Covering a molecule with small reduced density matrices: the valence electrons of CN⁺ at 1.65 Å

CN⁺, with its nuclei 1.65 Å apart along z. We keep 8 electrons in 8 atom-centred combinations of RHF/cc-pVTZ orbitals, and freeze the other 4. They are 1 = s(N), 2 = s(C), 3 = px(C), 4 = px(N), 5 = py(C), 6 = py(N), 7 = pz(C), 8 = pz(N).

H = Σ h_pq E_pq + ½ Σ (pq|rs)(E_pq E_rs − δ_qr E_ps), where E_pq = a_p†a_q + b_p†b_q, and a and b annihilate up and down electrons. Our bounds are for this finite model, defined by these rounded integrals, with h_pq = h_qp, (pq|rs) = (qp|rs) = (rs|pq) and all others zero. Repulsion integrals under 6 were replaced by their mean field. All energies are in millihartree.
h11 = −4722, h22 = −3848, h33 = −3476, h44 = −4208, h55 = −3476, h66 = −4208, h77 = −3605, h88 = −4340, h12 = −47, h17 = −199, h18 = 271, h27 = −358, h28 = 90, h34 = −24, h56 = −24, h78 = 194
(11|11) = 731, (11|22) = 312, (11|33) = 303, (11|44) = 698, (11|55) = 303, (11|66) = 698, (11|77) = 328, (11|88) = 727, (22|22) = 632, (22|33) = 600, (22|44) = 302, (22|55) = 600, (22|66) = 302, (22|77) = 619, (22|88) = 315, (33|33) = 614, (33|44) = 298, (33|55) = 552, (33|66) = 293, (33|77) = 571, (33|88) = 303, (44|44) = 717, (44|55) = 293, (44|66) = 645, (44|77) = 314, (44|88) = 674, (55|55) = 614, (55|66) = 298, (55|77) = 571, (55|88) = 303, (66|66) = 717, (66|77) = 314, (66|88) = 674, (77|77) = 656, (77|88) = 333, (88|88) = 785
(14|14) = 143, (16|16) = 143, (17|17) = 6, (18|18) = 146, (23|23) = 125, (25|25) = 125, (27|27) = 124, (35|35) = 31, (37|37) = 34, (46|46) = 36, (48|48) = 39, (57|57) = 34, (68|68) = 39, (78|78) = 8
(11|12) = −9, (11|17) = 19, (11|18) = −25, (11|27) = 69, (11|28) = 28, (11|34) = −8, (11|56) = −8, (22|12) = −10, (22|17) = −26, (22|18) = −59, (22|27) = 10, (22|28) = −17, (22|34) = −6, (22|56) = −6, (33|12) = −11, (33|17) = −22, (33|18) = −54, (33|27) = 18, (33|28) = −14, (33|34) = −6, (33|78) = −6, (44|12) = −10, (44|17) = 17, (44|18) = −22, (44|27) = 64, (44|28) = 26, (44|34) = −8, (44|56) = −7, (55|12) = −11, (55|17) = −22, (55|18) = −54, (55|27) = 18, (55|28) = −14, (55|56) = −6, (55|78) = −6, (66|12) = −10, (66|17) = 17, (66|18) = −22, (66|27) = 64, (66|28) = 26, (66|34) = −7, (66|56) = −8, (77|12) = −7, (77|17) = −26, (77|18) = −68, (77|27) = 14, (77|28) = −20, (77|78) = −8, (88|12) = −6, (88|17) = 22, (88|18) = −15, (88|27) = 75, (88|28) = 32, (88|34) = −7, (88|56) = −7
(12|18) = 10, (12|27) = −10, (14|23) = 16, (14|37) = 10, (14|38) = −8, (14|47) = 8, (14|48) = −6, (16|25) = 16, (16|57) = 10, (16|58) = −8, (16|67) = 8, (16|68) = −6, (17|27) = 11, (18|27) = −22, (18|28) = 10, (18|34) = −8, (18|56) = −8, (18|78) = 18, (23|37) = 9, (23|47) = 11, (23|48) = −7, (25|57) = 9, (25|67) = 11, (25|68) = −7, (27|34) = 9, (27|56) = 9, (27|78) = −17

We want to raise a lower bound on the energy E of the lowest singlet by treating small clusters of orbitals exactly. Which clusters should they be, and how much does it matter that they agree where they overlap? The variational 2-RDM (two-electron reduced density matrix) lower bound, or bootstrap, is a semidefinite program. Its unknowns are the one- and two-body moments (expectation values), and it minimizes ⟨H⟩ under conditions that the true state meets. The moments that it finds, the minimizer, need not be those of any state. They can be taken real, and averaged over spin rotations and the changes of orbitals' signs that leave H unchanged. We start with the sum rules ⟨N⟩ = 8, ⟨E_pq N⟩ = 8⟨E_pq⟩ and ⟨S²⟩ = 0, and with ⟨O†O⟩ ≥ 0 for every O that removes two electrons (the P condition), adds two (Q) or moves one (G). At each step we try several further conditions, and keep the cheapest that gains at least half as much as the best.

For orbital 1, say, α1 = a1†a1, β1 = b1†b1, α1′ = 1 − α1, n1 = E11, q1 = n1 − 1, S1 is its spin, and s1 projects on single occupation. A configuration lists the number of electrons in each orbital. The upper bound comes from a trial state, here an equal mixture of the two degenerate lowest singlet eigenvectors, at −21077.775. Its main configurations, with their weights rounded down, are 22110101 9.6%, 22011101 9.6%, 22110110 8.4%, 22011110 8.4%, 21110111 8.2%, 21011111 8.2%. Numbers are computed in floating point unless they are called proved. Proved bounds are rounded outwards. Unproved energies and gains can be off by 1 in their last digit, as we round them so that they add up. Working uses the printed numbers, an expectation value given without working uses the unrounded moments, and a 0 may be a small number rounded.

Step 1. P, Q and G give −21176.843, which leaves a gap of 99.068. We show a few of the moments, rounded, in units of 10⁻³. We mostly pick ones that differ a lot from the trial state's, or that a test below depends on.
moment | meaning | trial state | minimizer
s2 | s(C) singly occupied | 326 | 257
S2·S4 | spin correlation of s(C) and px(N) | −94 | −122
S4·S8 | spin correlation of px(N) and pz(N) | −97 | −2
S6·S8 | spin correlation of py(N) and pz(N) | −97 | −2
E32² | a pair from s(C) to px(C) | −94 | −235
E65q3 | an electron from py(C) to py(N), times excess electrons in px(C) | −322 | −402
E45E64 | electrons from py(C) to px(N) and from px(N) to py(N) | −261 | −185
Against the trial state, the minimizer changes the terms of H that move no electrons by −40.27. Among the others, it saves most on moving a pair from s(C) to px(C) (−17.58), then a pair from s(C) to py(C) (−17.58), then an electron from pz(C) to pz(N) (−10.19).

Erdahl's T1 condition is ⟨O†O + OO†⟩ ≥ 0 for any sum O of products of three annihilators. The three-body terms cancel. T2 is like T1, but for products of a creator followed by two annihilators. The negative eigenvalues of the whole T1 matrix, over spin orbitals, add up to −2813 in those units, with most weight on products of the orbitals 235 (4%), 238 (4%), 258 (4%) and 234 (4%). Those of T2 add up to −11871, led by 3†56 (1%), 5†34 (1%), 2†24 (1%) and 2†26 (1%).

To find the numbered tests, we scan thousands of simple inequalities at the minimizer, and pick a few that it breaks, favouring short ones with a large estimated gain.

(1) This tests the amplitude for moving an electron from py(C) to py(N) with the T2 operators u = a5†a3a4, v = a6†a3a4 and w = b6†a3b4, writing (u,v) for ⟨u†v + vu†⟩.
(u,u) = ⟨α3α4α5′ + α3′α4′α5⟩ = ⟨α5 + α3α4 − α3α5 − α4α5⟩ = 294 + 2 − 92 − 94 = 110
(v,v) = ⟨α3α4α6′ + α3′α4′α6⟩ = ⟨α6 + α3α4 − α3α6 − α4α6⟩ = 464 + 2 − 94 − 246 = 126
(w,w) = ⟨α3β4β6′ + α3′β4′β6⟩ = ⟨β6 + α3β4 − α3β6 − β4β6⟩ = 464 + 189 − 192 − 246 = 215
(u,v) = ⟨a6†a5 − a6†a5α3 − a6†a5α4⟩ = 253 − 22 − 102 = 129
(u,w) = ⟨a4†b6†b4a5⟩ = 10
(v,w) = ⟨a4†b6†b4a6⟩ = −87
For O = 3u − 3v − w, (O,O) = 9(110) + 9(126) + 215 − 18(129) − 6(10) + 6(−87) = −565, which is impossible. The trial state gives 828.

(2) The spin of s(C) can't pair fully with px(N), py(N) and pz(N) at once. They have spin j ≤ 3/2, and its product with a spin ½ is at least −(j + 1)/2. So S2·(S4 + S6 + S8) ≥ −(5/4) s2.
⟨(5/4) s2 + S2·S4 + S2·S6 + S2·S8⟩ = (5/4)(257) + (−122) + (−122) + (−128) ≈ −51, which is impossible. The trial state gives 83.

We can ask that a few orbitals have a positive reduced density matrix, with only the electron numbers and spins that the other orbitals can complete. Its higher moments are new unknowns, shared with any other condition on those orbitals.
A condition's cost is its number of Lagrange multipliers: one for an equation or inequality, and r(r + 1)/2 for each spin block with r rows, which makes 6304 for P, Q and G. Its least eigenvalue is that of its matrix at the current minimizer, in the moments' units, with a row for each distinct product of operators. Its gain is the rise in the bound when we add it and solve again. A density matrix has a row for each allowed state. Higher moments are chosen to make the least eigenvalue as large as possible, even where kept conditions share them.
We rank the small sets of orbitals by an estimate of their gain, and try the leading ones and a few others. Once we have kept two sets of four orbitals, we rank only sets of three, and try a set of four only if a test points to it or it was a runner-up in the last step.
condition | cost | least eigenvalue | gain
density matrix of {1,7,8} | 105 | −1.2 | 2.290
density matrix of {2,3,8} | 105 | −2.8 | 2.043
density matrix of {2,5,8} | 105 | −2.8 | 2.043
density matrix of {4,5,7} | 105 | 2.3 | 0.000
density matrix of {1,2,7,8} | 945 | −0.87 | 16.702
density matrix of {2,4,6,8} | 945 | −0.50 | 7.805
density matrix of {3,4,5,6} | 945 | −1.5 | 13.084
We keep the density matrix of {1,2,7,8}, and the gap falls to 82.366.

T2′ extends T2 by letting each of its two squares add its own single annihilators, on any of the same orbitals, to O. Braces limit O to some orbitals. Doublet or quartet limits O to that spin. An independent density matrix keeps its higher moments to itself, which matters only if it has two or more orbitals in common with another. Occupation probabilities are only the diagonal of a density matrix: each pattern of up and down electrons on the orbitals gets a nonnegative probability. Three-positivity is ⟨O†O⟩ ≥ 0 for every O with terms of degree one and three, with the three-body moments as new unknowns.
How much of that density matrix was needed? Each of these follows from it, and is tried in its place.
condition | cost | least eigenvalue | gain | part of its gain
occupation probabilities of {1,2,7,8} | 136 | 0.08 | 0.000 | 0%
T1 on {1,2,7,8} | 220 | −29 | 3.738 | 22%
quartet T2 on {1,2,7,8} | 300 | −22 | 4.954 | 30%
density matrices of {1,2,7}, {1,2,8}, {1,7,8} and {2,7,8} | 420 | −2.4 | 4.980 | 30%
independent density matrices of {1,2,7}, {1,2,8}, {1,7,8} and {2,7,8} | 420 | – | 4.760 | 28%
T2′ on {1,2,7,8} | 2928 | −45 | 11.196 | 67%
T1 on {1,2,7,8} plus T2′ on {1,2,7,8} | 3148 | – | 11.207 | 67%
three-positivity on {1,2,7,8} | 5732 | −32 | 14.904 | 89%

Step 2.
moment | meaning | trial state | minimizer
S3·S4 | spin correlation of px(C) and px(N) | −254 | −291
S4·S8 | spin correlation of px(N) and pz(N) | −97 | −11
S6·S8 | spin correlation of py(N) and pz(N) | −97 | −11
E32² | a pair from s(C) to px(C) | −94 | −209
E65q3 | an electron from py(C) to py(N), times excess electrons in px(C) | −322 | −411

(3) This tests the amplitude for moving an electron from py(C) to py(N) with the T2 operators u = b5†a3a4, v = b6†a3a4 and w = b3†a4a5.
(u,u) = ⟨α3α4β5′ + α3′α4′β5⟩ = ⟨β5 + α3α4 − α3β5 − α4β5⟩ = 306 + 2 − 51 − 199 = 58
(v,v) = ⟨α3α4β6′ + α3′α4′β6⟩ = ⟨β6 + α3α4 − α3β6 − α4β6⟩ = 472 + 2 − 199 − 161 = 114
(w,w) = ⟨β3′α4α5 + β3α4′α5′⟩ = ⟨β3 − β3α4 − β3α5 + α4α5⟩ = 306 − 196 − 51 + 110 = 169
(u,v) = ⟨b6†b5 − b6†b5α3 − b6†b5α4⟩ = 262 − 34 − 120 = 108
(u,w) = ⟨a5†b5†b3a3⟩ = 12
(v,w) = ⟨a5†b6†b3a3⟩ = −25
For O = 5u − 4v − w, (O,O) = 25(58) + 16(114) + 169 − 40(108) − 10(12) + 8(−25) = −1197, which is impossible. The trial state gives 1808.

condition | cost | least eigenvalue | gain if independent | gain
density matrix of {2,5,8} | 105 | −1.6 | 0.699 | 0.737
density matrix of {3,4,5} | 105 | −4.1 | – | 2.293
density matrix of {3,5,6} | 105 | −4.1 | – | 2.293
density matrix of {3,7,8} | 105 | 0.74 | 0.000 | 0.000
density matrix of {2,4,6,8} | 945 | −0.32 | 5.031 | 6.840
density matrix of {2,5,6,8} | 945 | −0.79 | 5.981 | 6.142
density matrix of {3,4,5,6} | 945 | −1.5 | – | 12.700
We keep the density matrix of {3,4,5,6}, and the gap falls to 69.666.

Step 3.
moment | meaning | trial state | minimizer
S3·S8 | spin correlation of px(C) and pz(N) | −26 | −113
S4·S8 | spin correlation of px(N) and pz(N) | −97 | 2
S6·S8 | spin correlation of py(N) and pz(N) | −97 | 2
E32² | a pair from s(C) to px(C) | −94 | −189
E52² | a pair from s(C) to py(C) | −94 | −189

The negative eigenvalues of T1 add up to −1040, led by 235 (5%), 238 (4%), 258 (4%) and 358 (4%). Those of T2 add up to −4683, led by 2†28 (2%), 2†23 (1%), 2†25 (1%) and 4†23 (1%).

condition | cost | least eigenvalue | gain if independent | gain
density matrix of {1,2,3} | 105 | 0.70 | 0.000 | 0.000
density matrix of {2,3,8} | 105 | −1.1 | 0.250 | 0.286
density matrix of {2,5,8} | 105 | −1.1 | 0.250 | 0.286
density matrix of {2,4,6,8} | 945 | −0.26 | 3.467 | 5.669
density matrix of {2,5,6,8} | 945 | −0.58 | 2.286 | 2.642
We keep the density matrix of {2,4,6,8}, and the gap falls to 63.997.

In one more step we solve with 6 conditions, but the one that we would keep narrows the gap by only 2%. We stop without it.

These three additions cost 2835. Leaving out each addition in turn would lose 15.394, 11.529 and 5.669. For comparison, P, Q and G would leave 67.428 with all of T1 at a cost of 15792, or 24.725 with all of T2′ at a cost of 164856.

For the conditions that we kept, the Lagrange multipliers write H as a constant plus terms with nonnegative expectation values (a sum-of-squares certificate, too long to print). Rounding them and the trial state, checking in exact arithmetic and rounding the result outwards proves −21141.773 ≤ E ≤ −21077.775.
Evaluating the certificate in the trial state shows where the remaining gap is, rounded so as to add up: 7.730 in P, 7.749 in Q, 34.226 in G, 5.830 in the density matrix of {1,2,7,8}, 3.498 in the density matrix of {3,4,5,6} and 4.964 in the density matrix of {2,4,6,8}.